Bounds on the spin states of a triangle of two-orbital ions with nine electrons

The cluster has six orbitals and nine electrons, with model parameters in eV:
- ions A and C: orbitals a and b at ε = 0; U = 2, J = 0.3
- ion B: orbitals a and b at ε = 0; U = 2, J = 0.3
Each atom has Σ εᵢnᵢ + U Σ nᵢ↑nᵢ↓, plus Kanamori's (U − 5J/2)nᵢnⱼ − 2J Sᵢ·Sⱼ + J(c†ᵢ↑c†ᵢ↓cⱼ↓cⱼ↑ + h.c.) for each pair of its orbitals. The hopping −t Σσ (c†ᵢσ cⱼσ + h.c.) has t = 0.4 for A(a)–B(a), B(a)–C(a) and A(a)–C(a); t = 0.2 for A(b)–B(b), B(b)–C(b) and A(b)–C(b).

E(S) is this finite model's lowest energy with total spin S, measured from 13.5 eV, the rounded minimum without hopping. Which spin is lowest, and how much of the Hilbert space does a proof need?

Bounds are rounded outwards (lower ones down, upper ones up, after a tiny safety margin that can shift even round values). Unless stated otherwise, differences and percentages come from the printed numbers.

Write n(s) for an atom with n electrons and spin s. The atomic multiplets used below are
- A and C: 1(1/2) at 0; 2(1) at 1.1; 2(0) at 1.7 and 2.3; 3(1/2) at 4.5; 4(0) at 9
- B: 3(1/2) at 4.5; 4(0) at 9

Sort the states of spin S into classes by the multiplet on each atom, merging classes that differ by a symmetry of the bond pattern. If a state's parts have lengths xₖ, then ⟨H⟩ ≥ Σ fₖxₖ² − 2Σ τₖₗxₖxₗ, where fₖ is class k's atomic energy and τₖₗ, for l < k, is the norm of the hopping between two classes. So this comparison matrix's lowest eigenvalue bounds E(S) from below. H also conserves the parity of the electron count in each of {A(a), B(a), C(a)} and {A(b), B(b), C(b)}, so each parity sector can have its own matrix, and E(S) is at least the least of their bounds. Numerically a lowest state lies in (even, odd) for S = 1/2 and 3/2. There the matrix has five classes for S = 1/2 and two classes for S = 3/2. Hopping within a class lowers f by the amount shown.

class | A B C | f | τ to earlier rows, S = 1/2 | τ to earlier rows, S = 3/2 | x² at the bound, S = 1/2 | true weight
1 | 3(1/2) 3(1/2) 3(1/2) | 0 | – | – | 0.543 | 0.850
2 | 4(0) 3(1/2) 2(1) | 1.1 | 0.735 to 1, 0.500 within | 0.748 to 1, 0.529 within | 0.245 | 0.081
3 | 4(0) 3(1/2) 2(0) | 1.7 | 0.752 to 1, 0.387 to 2, 0.554 within | no such state | 0.142 | 0.046
4 | 4(0) 3(1/2) 2(0) | 2.3 | 0.663 to 1, 0.346 to 2, 0.224 to 3, 0.265 within | no such state | 0.060 | 0.019
5 | 4(0) 4(0) 1(1/2) | 4.5 | 0.693 to 2, 0.447 to 3, 0.200 to 4 | no such state | 0.010 | 0.004

With their entries unrounded, the matrices' lowest eigenvalues are at least −1.09807 and −0.51550. Next, keep all states below a cut in f. Alone they give an upper bound. Keeping their coupling to the rest, whose own block is replaced by floors from its comparison matrix, gives a lower bound. For S = 1/2 the cuts keep 16 and 64 of 70 states. The last row is a verified diagonalization, and the others took 0.07 s in all.

method | E(1/2) | E(3/2)
classes by charge alone | ≥ −1.05998 | ≥ −0.51550
classes by multiplet | ≥ −1.16978 | ≥ −0.51550
classes by multiplet and parity | ≥ −1.09807 | ≥ −0.51550
cut at 1 eV | [−1.099, 0.001] | [−0.516, 0.001]
cut at 3 eV | [−0.47478, −0.45635] | [−0.47395, −0.47394]
all states | [−0.474771, −0.474770] | [−0.473948, −0.473947]

For S = 1/2 the multiplet bound in the sector shown misses the last row's upper end by 0.6233 eV, or 131% of |E(1/2)|, which measures the gain from hopping. Making the true state's couplings between classes all negative accounts for 39% of the unrounded slack; that part is interference around loops of classes. Finer classes needn't help: for S = 1/2, splitting the charge classes by multiplet lowers the bound. The ground state is a doublet, and the quartet is 0.822 to 0.824 meV higher. Given its upper bound, the rows down to the cut at 3 eV already exclude the other spin shown.

With every hopping scaled, the bound by multiplet and parity and a numerical eigenvector give these brackets.

factor | E(1/2) | E(3/2) | width/|E(1/2)|
0.25 | [−0.077, −0.047] | [−0.0350, −0.0332] | 64%
0.5 | [−0.313, −0.160] | [−0.144, −0.132] | 96%
1.5 | [−2.043, −0.882] | [−0.980, −0.904] | 132%
2 | [−3.041, −1.388] | [−1.476, −1.368] | 119%